Cutting a C₂₁H₁₃ radical with four hexagons and one heptagon into fragments: lower bounds in the Hubbard model

The molecule is C₂₁H₁₃, with the SMILES [CH]1C=CC=Cc2c1c1cccc3ccc4cccc2c4c31. Its 21 carbons, numbered in that order, have one π orbital each, and the 25 bonds are 1–2–…–21, 1–7, 6–19, 8–21, 12–21 and 15–20. The Hamiltonian is H = −t Σ hᵢⱼ + U Σ nᵢ↑nᵢ↓, where hᵢⱼ = Σσ (c†ᵢσ cⱼσ + h.c.) hops along a bond. Here t = 1 and U = 3, so energies are in units of t.

We bound E₀, the lowest energy of this finite lattice model with 21 π electrons, using interacting pieces of at most seven atoms.

Bounds are rounded outwards (lower ones down, upper ones up), unless marked “about”. Gaps and percentages come from the printed numbers.

From above, the best determinant found gives −14.156 and a matrix-product state of bond dimension 300 gives E₀ ≤ −16.422, with a hopping energy of −25.8. For a lower bound, put xᵢ = nᵢ − 1 and qᵢ = xᵢ²/2. Since Σxᵢ = 0, the on-site terms equal 3Σqᵢ, and any multiple μΣxᵢ can be subtracted. If H is cut into pieces, E₀ is at least the sum of their lowest eigenvalues, each taken over all electron numbers N and spins S (Anderson's bound).

Start with the bonds. Each term is shared equally among those of the 25 pieces that contain it. Here μ = 0. Like pieces share a row.

piece | how many | N, S | energy ≥
−h₁₂ + (3/2)(q₁ + q₂) | 9 | 2, 0 | −1.38601
−h₁₇ + (3/2)q₁ + q₇ | 8 | 2, 0 | −1.47039
−h₆₇ + q₆ + q₇ | 8 | 2, 0 | −1.56156

So E₀ ≥ −9×1.38601 − 8×1.47039 − 8×1.56156 = −36.72969. The pieces' ground states disagree: ⟨q₆⟩ is 0.175 in {5, 6} but 0.189 in {6, 19} (the symmetry-averaged trial state has 0.160). Moving a little of a term to the piece where it contributes the higher energy raises the sum.

The next table tunes the shares, then adds a free-electron piece that spans the whole graph (its minimum is −Σ|one-electron levels|), and then lets overlapping pieces trade terms Sᵢ·Sⱼ, xᵢxⱼ and longer hops that cancel in the sum. Each entry has its own tuned μ.

pieces | how many | atoms in each | equal | tuned | free piece | trades | gap/hopping energy | seconds
bonds | 25 | 2 | −36.73 | −36.68 | −25.58 | −25.58 | 35% | 1.4
stars (an atom and its neighbours) | 21 | 3–4 | −22.20 | −19.98 | −19.97 | −19.85 | 13% | 2.1
connected triples | 37 | 3 | −24.61 | −22.96 | −21.50 | −21.43 | 19% | 4.0
hexagons and heptagons | 5 | 6–7 | −20.46 | −20.24 | −19.49 | −19.36 | 11% | 29
connected sets of four | 65 | 4 | −24.74 | −19.58 | −19.57 | −18.75 | 9.0% | 23
bonds with all their neighbours | 25 | 4–6 | −22.02 | −19.29 | −19.28 | −18.08 | 6.4% | 40

For the bonds with all their neighbours, the three steps remove 49%, 0.2% and 21% of the equal shares' gap. The connected sets of four end above the hexagons and heptagons, although the latter have up to seven atoms. Without the free piece, the tuned bonds do worse than simply dropping U, which gives about −29.03.

Here is a whole certificate on the hexagons and heptagons, with the shares from the column “free piece” rounded. Here μ = 0. Copies are images under the twofold symmetry of H. A piece's slack is its mean in the symmetry-averaged trial state less its bound.

piece | copies | N, S | energy ≥ | slack
−(h₁₂ + h₂₃ + h₃₄ + h₄₅) − 0.8(h₁₇ + h₅₆) − 0.7h₆₇ + 3(q₁ + q₂ + q₃ + q₄ + q₅) + 2.5(q₆ + q₇) | 1 | 7, 1/2 | −4.040 | 0.308
−0.1h₆₇ − 0.4(h₆,₁₉ + h₇₈ + h₈,₂₁ + h₁₉,₂₀) − 0.3h₂₀,₂₁ + 0.5(q₆ + q₇) + 2.1(q₈ + q₁₉) + 1.5(q₂₀ + q₂₁) | 1 | 6, 0 | −1.267 | 0.773
−0.5h₈₉ − 0.9h₉,₁₀ − h₁₀,₁₁ − 0.7h₁₁,₁₂ − 0.1h₁₂,₂₁ + 0.9q₈ + 3(q₉ + q₁₀ + q₁₁) + 1.3q₁₂ − 0.1q₂₁ | 2 | 5, 1/2 or 7, 1/2 | −2.212 | 0.247
−0.7(h₁₂,₁₃ + h₁₄,₁₅) − 0.4(h₁₂,₂₁ + h₁₅,₂₀ + h₂₀,₂₁) − h₁₃,₁₄ + 1.7(q₁₂ + q₁₅) + 3(q₁₃ + q₁₄) + 1.6(q₂₀ + q₂₁) | 1 | 6, 0 | −2.435 | 0.629
−0.2(h₁₇ + h₅₆ + h₆₇) − 0.6(h₆,₁₉ + h₇₈ + h₈,₂₁ + h₁₉,₂₀) − 0.5(h₈₉ + h₁₂,₂₁ + h₁₅,₂₀ + h₁₈,₁₉) − 0.1(h₉,₁₀ + h₁₇,₁₈) − 0.3(h₁₁,₁₂ + h₁₂,₁₃ + h₁₄,₁₅ + h₁₅,₁₆ + h₂₀,₂₁) | 1 | free | −7.488 | 1.027

So E₀ ≥ −4.040 − 1.267 − 2×2.212 − 2.435 − 7.488 = −19.654. The slacks of all copies add up to 3.231, which is this certificate's gap up to rounding, and 32% of that lies in the free piece. The best entry in the table of all the cuts gives −18.08 ≤ E₀ ≤ −16.422.